Density-matrix bounds for HCSH⁺ as S–C–H1 bends, (7e, 7o)

The model geometry is planar Cs, with these bond lengths in Å: C–S 1.59; C–H1 1.10; S–H2 1.38. Angles: H1–C–S 138°, H2–S–C 98°. Dihedral: H1–C–S–H2 180°. From there the angle S–C–H1 is set to θ = 90°, 105°, 120°, 135°, 150°, 165° and 180°, the two arms turning rigidly in the molecular plane. At each point H is the Coulomb Hamiltonian of 7 electrons in the 7 natural orbitals of a ²A′ CASSCF/cc-pVDZ solution, with 8 inner orbitals (7 a′, 1 a″) kept full. This finite model is defined by its integrals in double precision, and its lower bounds say nothing about the continuum.

Orbitals at 135° (Cs labels; main atomic weights):
1 (a′): σ(C–H1); C 2s 43%, H1 1s 33%
2 (a′): σ(C–S); S 3p 45%, C 2p 39%
3 (a″): π(C–S); S 3p 66%, C 2p 33%
4 (a′): on C; C 2p 79%, C 2s 14%
5 (a″): π*(C–S); C 2p 65%, S 3p 33%
6 (a′): σ*(C–S); S 3p 37%, C 2s 25%, C 2p 20%
7 (a′): σ*(C–H1); H1 1s 54%, C 2p 31%

E(θ) is H's lowest doublet eigenvalue, in millihartree (mEh) from −436.172 hartree. The correlation energy will mean its depth below Φ, the high-spin determinant of these orbitals with most weight in that state. How do the lower bounds hold up along this path, and what do they prove about its shape?

Energy bounds are rounded outwards (lower ones down, upper ones up). The gaps and percentages that follow come from the printed numbers.

⟨H⟩ is linear in the one- and two-electron density matrices (the moments), so its minimum under conditions that every state obeys is a lower bound, here certified in interval arithmetic. The minimizing moments are called the optimum. With annihilators a, occupations n = a†a and their total N, ⟨B†B⟩ ≥ 0 for any linear combination B of monomials aa (D), a†a† (Q) or a†a (G). For aaa (T1) or a†aa (T2), the three-electron terms cancel in ⟨B†B + BB†⟩ ≥ 0. With S_z = S = 1/2, the sum rules are ⟨X(N↑ − 4)⟩ = ⟨X(N↓ − 3)⟩ = ⟨XS₊⟩ = 0 for X = 1 or a†a.

Full CI gives the trial state Ψ (²A′), which is numerically exact, so the gaps below are the lower bounds' own slack.
θ | natural occupations | weight of Φ | correlation energy | E ≤
90° | 1.98 1.97 1.91 1.00 0.09 0.03 0.02 | 0.92 | 85.6 | −37.616
105° | 1.98 1.97 1.92 1.00 0.09 0.03 0.02 | 0.93 | 82.4 | −64.199
120° | 1.98 1.97 1.92 1.00 0.08 0.03 0.02 | 0.93 | 80.3 | −76.612
135° | 1.98 1.97 1.92 1.00 0.08 0.03 0.02 | 0.93 | 79.3 | −79.518
150° | 1.98 1.97 1.92 1.00 0.08 0.03 0.02 | 0.93 | 79.4 | −76.780
165° | 1.98 1.97 1.92 1.00 0.08 0.03 0.02 | 0.93 | 80.2 | −72.497
180° | 1.98 1.97 1.92 1.00 0.08 0.03 0.02 | 0.93 | 80.7 | −70.625

Lower bounds, with each gap as a share of the correlation energy:
θ | DQ | DQG | DQG+T1 | DQG+T1+T2
90° | −332 (344%) | −49.45 (14%) | −41.37 (4.4%) | −38.003 (0.45%)
105° | −328 (320%) | −76.11 (14%) | −67.62 (4.2%) | −64.544 (0.42%)
120° | −322 (306%) | −88.74 (15%) | −79.79 (4.0%) | −76.932 (0.40%)
135° | −313 (294%) | −91.80 (15%) | −82.55 (3.8%) | −79.820 (0.38%)
150° | −302 (284%) | −89.01 (15%) | −79.73 (3.7%) | −77.070 (0.37%)
165° | −293 (275%) | −84.36 (15%) | −75.32 (3.5%) | −72.776 (0.35%)
180° | −289 (271%) | −82.10 (14%) | −73.33 (3.4%) | −70.896 (0.34%)
mean seconds | 0.3 | 0.5 | 0.9 | 6.7

Next is the DQG optimum, uncertified. An eigenvalue is the least value of a condition's mean square over B with coefficients of norm 1 (– if above −10⁻⁵).
θ | DQG gap | largest difference from Ψ's occupations | T1 eigenvalue | T2 eigenvalue | gap closed by T1
90° | 11.834 | 0.015 | −0.0099 | −0.015 | 68%
105° | 11.911 | 0.015 | −0.0098 | −0.014 | 71%
120° | 12.128 | 0.015 | −0.0098 | −0.014 | 74%
135° | 12.282 | 0.014 | −0.0095 | −0.013 | 75%
150° | 12.23 | 0.013 | −0.0089 | −0.012 | 76%
165° | 11.863 | 0.013 | −0.0087 | −0.013 | 76%
180° | 11.475 | 0.013 | −0.0087 | −0.014 | 76%

At 90°, Ψ has the leading weights |2221000⟩ 0.923, |2201200⟩ 0.025, |2211100⟩ 0.014 (digits are occupations of that point's natural orbitals, in order). The DQG optimum violates T1, for example on orbitals 2 [σ(C–S, C–H1)], 4 [on C], 6 [σ*(C–S)] and 7 [σ*(C–S, C–H1)]. Take B₁ = a₇↓a₆↓a₂↓ and B₂ = a₆↓a₄↓a₂↓ (braces are anticommutators).
rounded mean of | Ψ | DQG
{B₁†, B₁} = n₂↓n₆↓n₇↓ + (1−n₂↓)(1−n₆↓)(1−n₇↓) = 1 − n₂↓ − n₆↓ − n₇↓ + n₂↓n₆↓ + n₂↓n₇↓ + n₆↓n₇↓ | 0.0029 | 0.0008
{B₂†, B₂} = n₂↓n₄↓n₆↓ + (1−n₂↓)(1−n₄↓)(1−n₆↓) | 0.0028 | −0.0007
{B₁†, B₂} = −[n₂↓n₆↓ − (1−n₂↓)(1−n₆↓)]a†₇↓a₄↓ = (1 − n₂↓ − n₆↓)a†₇↓a₄↓ | −0.0013 | −0.0028
The last column's −0.0007 for B₂ is already impossible, and the cross term makes it worse. For B = B₁ + B₂, ⟨B†B + BB†⟩ = 0.0008 − 0.0007 − 2×0.0028 = −0.0055, against 0.0031 in Ψ. Alone, this 2×2 block, the better of two tried, gives E ≥ −49.35, closing 0.8% of the gap.

At 135°, where the DQG gap is largest in mEh, Ψ has the leading weights |2221000⟩ 0.930, |2201200⟩ 0.025, |2211100⟩ 0.011. The DQG optimum violates T1, for example on orbitals 1 [σ(C–H1)], 5 [π*(C–S)] and 7 [σ*(C–H1)]. For B = a₇↑a₅↑a₁↓, {B†, B} = n₁↓n₅↑n₇↑ + (1−n₁↓)(1−n₅↑)(1−n₇↑) = 1 − n₁↓ − n₅↑ − n₇↑ + n₁↓n₅↑ + n₁↓n₇↑ + n₅↑n₇↑ has the mean 0.003 in Ψ, but −0.003 in that optimum. Alone, this inequality gives E ≥ −91.75, closing 0.4% of the gap.

That optimum also violates T2, for example on orbitals 1 [σ(C–H1)] and 6 [σ*(C–S)]. For B = a†₁↑a₆↓a₁↓, {B†, B} = (1−n₁↑)n₁↓n₆↓ + n₁↑(1−n₁↓)(1−n₆↓) = n₁↑ − n₁↑n₁↓ − n₁↑n₆↓ + n₁↓n₆↓ has the mean 0.0042 in Ψ, but −0.0014 in that optimum. Alone, this inequality gives E ≥ −91.78, closing 0.2% of the gap.

At 180°, Ψ has the leading weights |2221000⟩ 0.927, |2201200⟩ 0.025, |2111110⟩ 0.010. The DQG optimum violates T2, for example on orbitals 1 [σ(C–H1)], 2 [σ(C–S)] and 6, 7 [σ*(C–S, C–H1)]. Take B₁ = a†₂↓a₆↓a₁↓ and B₂ = a†₂↓a₇↓a₁↓.
rounded mean of | Ψ | DQG
{B₁†, B₁} = n₁↓(1−n₂↓)n₆↓ + (1−n₁↓)n₂↓(1−n₆↓) = n₂↓ − n₁↓n₂↓ + n₁↓n₆↓ − n₂↓n₆↓ | 0.0179 | 0.0110
{B₂†, B₂} = n₁↓(1−n₂↓)n₇↓ + (1−n₁↓)n₂↓(1−n₇↓) | 0.0087 | 0.0021
{B₁†, B₂} = [n₁↓(1−n₂↓) − (1−n₁↓)n₂↓]a†₆↓a₇↓ = (n₁↓ − n₂↓)a†₆↓a₇↓ | 0.0071 | 0.0074
In the last column the cross term's size exceeds the Cauchy–Schwarz limit √(0.0110×0.0021) = 0.0048. For B = B₁ − 2B₂, ⟨B†B + BB†⟩ = 0.0110 + 4×0.0021 − 4×0.0074 = −0.0102, against 0.0243 in Ψ. Alone, this 2×2 block, the better of two tried, gives E ≥ −82.05, closing 0.4% of the gap.

One point's lower bound and another's upper bound enclose E(180°) − E(135°), which the trial energies put at 8.893.
conditions | at least | at most | width over that
DQG | −82.10 − (−79.518) = −2.582 | −70.625 − (−91.80) = 21.175 | 267%
DQG+T1 | −73.33 − (−79.518) = 6.188 | −70.625 − (−82.55) = 11.925 | 65%
DQG+T1+T2 | −70.896 − (−79.518) = 8.622 | −70.625 − (−79.820) = 9.195 | 6.4%
DQG+T1+T2 proves that 135° is the lowest of these points in this orbital space, whereas DQG+T1 cannot rule out 120° or 150°.